11 repelling beads joined by 15 springs

Classical beads a to k move in three dimensions. Each of the springs ab, ak, bc, bi, bk, cd, ce, cj, de, ef, ej, fg, fh, fi, gh has the energy r²/2, and each of the 55 pairs of beads adds 1/r³, r being their distance. Springs can cross. Enclose the lowest energy E₀.

Bounds are rounded outwards (lower ones down, upper ones up), the best c down, and energies in other dimensions up. Unless stated otherwise, gaps come from the printed bounds.

For any w > 0, 1/r³ ≥ m(w) − wr²/2 with m = (5/2)(w/3)^(3/5), and equality at w = 3/r⁵. Giving each pair a weight w leaves Σ m(w) plus a quadratic form in the positions, with the matrix Ω = L − L(w), where L is the springs' graph Laplacian and L(w) that of the weights. So Ω ⪰ 0 proves E₀ ≥ Σ m(w).

Equal weights. The degrees are 2, 4, 4, 2, 4, 4, 2, 2, 2, 2, 2, and det(λ − L) = λ(λ − 2)(λ − 3)²(λ³ − 10λ² + 26λ − 9)(λ⁴ − 12λ³ + 46λ² − 61λ + 22). Its lowest nonzero root, 0.4074, must cover the eigenvalue 11w of L(w), so w = 0.03703 (rounded down) and E₀ ≥ 9.84.

Paths. There are 15, 18, 18, 4 pairs at graph distances D = 1, 2, 3, 4. Try w = c/D⁵. By Cauchy–Schwarz a pair's r² is at most D times the sum of r² along a shortest path, so it loads each spring there by c/D⁴, shared equally among such paths. The loads, divided by c, are
bc ef: 1 + 6/16 + 7/81 = 1.4614
bi fi: 1 + 4/16 + 5/81 + 4/256 = 1.3274
ab bk fg fh: 1 + 2/16 + 4/81 + 2/256 = 1.1822
ce: 1 + 2/16 + 4/81 = 1.1744
cd cj de ej: 1 + (3/2)/16 + (5/2)/81 = 1.1246
ak gh: 1
Loads up to 1 keep Ω ⪰ 0, so c ≈ 0.6843. The unrounded c gives m ≈ 1.0299, 0.1287, 0.0381, 0.0161 and E₀ ≥ 18.51. Testing Ω directly allows c = 0.7949, for 20.25.

Free weights. E is convex in the Gram matrix of the beads, so its minimum in 10 dimensions is easy to find, and its unrounded distances give the best w, here rounded down.
pairs | D | r | w | m | r in 3D
ab bk fg fh | 1 | 1.305 | 0.792 | 1.1244 | 1.31
ak gh | 1 | 1.233 | 1.05 | 1.3316 | 1.23
bc ef | 1 | 1.415 | 0.528 | 0.8816 | 1.42
bi fi | 1 | 1.371 | 0.62 | 0.9707 | 1.37
cd cj de ej | 1 | 1.298 | 0.814 | 1.1430 | 1.30
ce | 1 | 1.270 | 0.906 | 1.2188 | 1.27
ac ck eg eh | 2 | 2.464 | 0.033 | 0.1670 | 2.47
ai gi hi ik | 2 | 2.373 | 0.0398 | 0.1869 | 2.37
bd bj df fj | 2 | 2.463 | 0.033 | 0.1670 | 2.47
be cf | 2 | 2.258 | 0.051 | 0.2169 | 2.26
bf | 2 | 2.438 | 0.0348 | 0.1724 | 2.44
ci ei | 2 | 2.019 | 0.0894 | 0.3037 | 2.02
dj | 2 | 1.873 | 0.13 | 0.3802 | 1.87
ad aj dg dh dk gj hj jk | 3 | 3.470 | 0.00596 | 0.0598 | 3.30–3.64
ae cg ch ek | 3 | 3.446 | 0.00617 | 0.0611 | 3.45
af bg bh fk | 3 | 3.583 | 0.00508 | 0.0543 | 3.58
di ij | 3 | 2.718 | 0.0202 | 0.1244 | 2.72
ag ah gk hk | 4 | 4.650 | 0.00137 | 0.0248 | 4.57–4.73
Ω has the diagonal 0.059, 1.106, 0.719, 0.132, 0.719, 1.106, 0.059, 0.059, 0.382, 0.132, 0.059, and exact elimination finds only the positive pivots 0.06, 0.376, 0.364, 0.07, 0.09, 0.104, 0.008, 0.007, 0.002, 0.0006. So E₀ ≥ 21.621. Weights of 14 digits (0.02 s) give 21.6381, and with the best of 150 descents in 3D,
21.6381 ≤ E₀ ≤ 21.6416.

Relative to the upper bound, the gap is 55% with equal weights, 14% with paths, 6.4% with the best c and 0.016% with free weights. The relaxed optimum spans 5 dimensions (numerically), with Σx² = 24.6, 10.4, 1.75, 0.760, 0.760 along its principal axes. The trial has Σx² = 24.6, 10.4, 3.26. Of the gap, from unrounded values, 0.2% is the quadratic form Ω, and the tangents lose 99.8%, led by the rows of ad (96.6%) and ag (2.7%). The best energies found in 1D (50.2562) and in 2D (22.6094) obey the same bound.